Weighted clusters for the mixed-field Ising antiferromagnet on the square lattice, g = 1, h = 1.5

Spins 1/2 with Pauli matrices X, Y, Z sit on the infinite square lattice. Its 2D cell has one site (A), and A(1,0) is A shifted by (1,0) cells. Each cell's two bonds are equivalent, with J = 1: A–A(1,0), A–A(0,1).
H = Σ J ZᵢZⱼ − h Σ Xᵢ − g Σ Zᵢ counts each bond once, with g = 1 and h = 1.5. Bound the ground-state energy per site, e.

Bounds are rounded outwards (lower ones down, upper ones up), and a tiny safety margin can shift even round values. Gaps and percentages come from the printed numbers.

Let z be the mean of ⟨ZZ⟩ over the bonds, x that of ⟨X⟩ over the sites and m that of ⟨Z⟩ over the sites. Then e = 2z − 1.5 x − m. A site's X term anticommutes with its half of its bonds plus its Z term, of norm 3. Their squares add, so e ≥ −√(1.5² + 3²) ≥ −3.3542.

Any state bounds e from above. These repeat a unit along the given cell vectors, perhaps with commuting or disjoint gates on top, so that interval arithmetic can evaluate them on the infinite lattice.
optimized unit | repeated by | e ≤
two unentangled spins | (1,1) (1,−1) | −2.2974
two spins with 4 commuting gates exp(−iθSᶻSᶻ), one a bond, in local axes | (1,1) (1,−1) | −2.3011
one 16-site cluster | (4,0) (0,4) | −2.3002
one 16-site cluster joined by three 4-site gates | (4,0) (0,4) | −2.3013

For Anderson's cluster bound, spread one cell's total couplings, 2 for z, −1.5 for x and −1 for m, over the matching terms in a cluster, to make an operator W. Averaged over its symmetry copies, ⟨W⟩ = e in the ground state, so e ≥ λ for its lowest eigenvalue λ. The weights can be tuned, and other terms added with weights that cancel over equivalent places, since neither changes that average. These are six of 37 clusters tried with tuned weights, each the best trade-off of bound and simplicity in its size range, except III, picked as a weaker contrast:
I, A with its four neighbours: A, A(1,0), A(−1,0), A(0,1), A(0,−1)
II, a square with two of its eight neighbours and one further site: A, A(1,0), A(1,1), A(0,1), A(−1,1), A(0,2), A(−1,2)
III, a bond with two of its six neighbours and four further sites: A, A(1,0), A(−1,0), A(2,0), A(−2,0), A(3,0), A(−3,0), A(4,0)
IV, A with its four neighbours and four further sites: A, A(1,0), A(−1,0), A(0,1), A(0,−1), A(1,1), A(1,−1), A(−1,1), A(−1,−1)
V, a bond with four of its six neighbours and four further sites: A, A(1,0), A(0,1), A(0,−1), A(1,1), A(1,−1), A(0,2), A(0,−2), A(1,2), A(1,−2)
VI, a square with its eight neighbours: A, A(1,0), A(1,1), A(0,1), A(−1,0), A(0,−1), A(2,0), A(1,−1), A(−1,1), A(0,2), A(2,1), A(1,2)

The table has certified lower bounds on e, with the number of free weights in brackets. The gap is from a row's best bound to the best trial state's energy, relative to that energy's magnitude, 2.3013.
cluster | sites | bonds | equal weights | tuned weights | added pair terms | added three-site terms | gap | seconds
I | 5 | 4 | −2.8758 | −2.3200 (2) | −2.3200 (3) | none free | 0.81% | <0.1
II | 7 | 8 | −2.4467 | −2.3086 (5) | −2.3063 (20) | −2.3059 (72) | 0.20% | 0.7
III | 8 | 7 | −2.3564 | −2.3165 (9) | −2.3163 (54) | not run | 0.65% | 0.7
IV | 9 | 12 | −2.4021 | −2.3045 (5) | −2.3032 (20) | −2.3029 (92) | 0.070% | 42
V | 10 | 13 | −2.3213 | −2.3049 (8) | −2.3045 (40) | not run | 0.14% | 1
VI | 12 | 16 | −2.3420 | −2.3028 (4) | −2.3017 (27) | not run | 0.017% | 9
On VI, tuned weights close 96% of the gap from −2.3420 and added pair terms 2.7%. The 7 sites of II beat the 8 of III by 0.0104.

Number the sites of II from 1 to 7. Each row's terms share its weight evenly.
for | terms | equal weight | mean in a ground state of that W | tuned weight
z | 1–2, 2–3, 5–7, 6–7 | 1 | −0.775 | 0.31
z | 1–4, 3–4, 4–5, 4–6 | 1 | −0.893 | 1.69
x | 1, 3, 5, 6 | −6/7 | 0.363 | −0.74
x | 2, 7 | −3/7 | 0.575 | −0.11
x | 4 | −3/14 | 0.278 | −0.65
m | 1, 3, 5, 6 | −4/7 | 0.926 | −0.5
m | 2, 7 | −2/7 | −0.807 | −0.08
m | 4 | −1/7 | −0.957 | −0.42
Equal weights let m be −0.957 on site 4 but 0.926 on the equivalent site 1. Tuning gives these two terms the weights −0.42 and −0.13, and both means become 0.038 in a mixture of the tuned W's lowest states. With these rounded weights, interval Cholesky factorization proves W ≥ −2.3094, so e ≥ −2.3094. The table's −2.3086 comes from a separate certificate, with the weights tuned to seven decimals.

The best lower bound is the table's entry for VI with added pair terms, whose certificate isn't printed. So −2.3017 ≤ e ≤ −2.3013. Diagonalizing 16 sites with periods (4,0) (0,4) gives an uncertified −2.3014.

Retuning cluster IV, without added terms, at other values of h gives these bounds, beside its uncertified means:
h | e ≥ | z | x | m
0 | −2.0001 | −1.00 | 0.00 | 0.00
0.5 | −2.0334 | −0.98 | 0.13 | 0.004
1 | −2.1340 | −0.92 | 0.27 | 0.02
2 | −2.5552 | −0.65 | 0.59 | 0.06
2.5 | −2.8966 | −0.45 | 0.77 | 0.09
3.5 | −3.7543 | −0.22 | 0.92 | 0.11
Used as a trial state at another h, the original ground state has energy e + (−x)(h − 1.5), which can't be below that row's bound. Since e ≤ −2.3013, h = 2 gives x ≤ (−2.5552 + 2.3013)/(−0.5) ≤ 0.508 and h = 1 gives x ≥ (−2.1340 + 2.3013)/0.5 ≥ 0.334.